Slowest relaxation of a stirred mixture of 3 species

N particles react by
2A ⇌ 2B, k = 9 forward, 1 back
2A ⇌ 2C, k = 18 forward, 2 back
A + B ⇌ A + C, k = 1 forward, 1 back
A + B ⇌ B + C, k = 3 forward, 1 back
A + B ⇌ 2C, k = 3 forward, 1 back
A + C ⇌ B + C, k = 6 forward, 2 back
at rates k·nn′/N, or k·n(n − 1)/N for like reactants. Bound the master equation's least nonzero decay rate Δ, over all compositions, as N → ∞.

All bounds are rounded outwards (lower ones down, upper ones up). The percentage width comes from the printed bounds.

Write dp/dt = −Hp/N. Detailed balance holds at A:B:C = 1:3:3, so H is similar to a sum of positive terms hᵢⱼ, one for each pair of particles. Two particles: H = [[54,0,0,−2,0,−4], [0,7,−1,0,−1,−2], [0,−1,7,0,−2,0], [−18,0,0,2,0,0], [0,−3,−6,0,3,0], [−36,−3,0,0,0,6]] on AA,AB,AC,BB,BC,CC. So a pair term has norm at most 57.455.

Upper bounds. The fractions obey a′ = −54a² − 6ab − 6ac + 2b² + 3bc + 5c², b′ = 18a² − 4ab + 7ac − 2b² − 2bc + c², c′ = 36a² + 10ab − ac − bc − 6c². Near an equilibrium, linear observables are eigenfunctions up to an error of order 1/√N, so each nonzero eigenvalue x of the linearized dynamics is at least Δ. Its matrix is minus the Jacobian. For example, by composition A:B:C,
1:3:3 has [[144,−15,−33], [−45,22,−7], [−99,−7,40]]/7, x(7x² − 206x + 831) = 0, so Δ ≤ 4.8252.

Lower bounds. H² sums products of pair terms that coincide (≥ 0), share one particle (T) or are disjoint (R ≥ 0). If T + tR ≥ κH for n particles and some fixed t, averaging over the n-subsets of N particles gives T + tR(n − 3)/(N − 3) ≥ κH(N − 2)/(n − 2). For large N the left side is at most H², so Δ ≥ κ/(n − 2). For n = 3, κ is the least generalized eigenvalue away from the zero mode. On the class of connected states on which H acts:
AAA,AAB,AAC,ABB,ABC,ACC,BBB,BBC,BCC,CCC: H = [[162,0,0,−2,0,−4,0,0,0,0], [0,68,−2,0,−1,−2,−6,0,−4,0], [0,−2,68,0,−2,0,0,−2,0,−12], [−54,0,0,16,−1,0,0,−2,−2,0], [0,−6,−12,−2,17,−2,0,−4,−2,−6], [−108,−6,0,0,−1,20,0,0,−4,0], [0,−18,0,0,0,0,6,0,0,0], [0,0,−18,−6,−6,0,0,8,0,0], [0,−36,0,−6,−3,−12,0,0,12,0], [0,0,−36,0,−3,0,0,0,0,18]], T = [[17496,0,0,−244,6,−488,0,4,20,0], [0,1684,−244,2,−59,−100,−108,8,−70,30], [0,−244,1900,16,−113,6,12,−32,12,−300], [−6588,6,48,232,−7,170,0,−28,−28,6], [324,−354,−678,−14,226,−28,36,−34,−8,12], [−13176,−300,18,170,−14,584,36,4,−64,0], [0,−324,36,0,18,36,24,0,0,0], [324,72,−288,−84,−51,12,0,48,18,36], [1620,−630,108,−84,−12,−192,0,18,120,0], [0,90,−900,6,6,0,0,12,0,216]], κ = −2.520
That proves nothing.

Lower bounds on Δ as n grows. Knabe's version uses only the n-particle gap ε and the pair term's norm, and the other columns are κ/(n − 2):
n | largest matrix | gap ε of H ≥ | Knabe (ε − 57.455)/(n − 2) | t = 0 | t = 1 | t = 100 | seconds
3 | 10 | 3.6 | none | fails (≈ −2.5) | fails (≈ −2.5) | fails (≈ −2.5) | 0.02
4 | 15 | 8.338 | none | fails (≈ −1.0) | 0.137 | 4.738 | 0.03
5 | 21 | 14.93 | none | fails (≈ −0.11) | 1.94 | 4.790 | 0.02
7 | 36 | 27.37 | none | 0.943 | 3.94 | 4.809 | 0.03
10 | 66 | 42.14 | none | 1.74 | 4.36 | 4.8165 | 0.05
15 | 136 | 66.39 | 0.687 | 2.36 | 4.56 | 4.8201 | 0.1
25 | 351 | 114.7 | 2.48 | 2.89 | 4.68 | 4.8223 | 0.6

So 4.8223 ≤ Δ ≤ 4.8252, a width of 0.060% of the upper bound. A worst state (uncertified) at n = 25, t = 100 has mean composition 14:43:43%, against 14:43:43% for the best equilibrium above.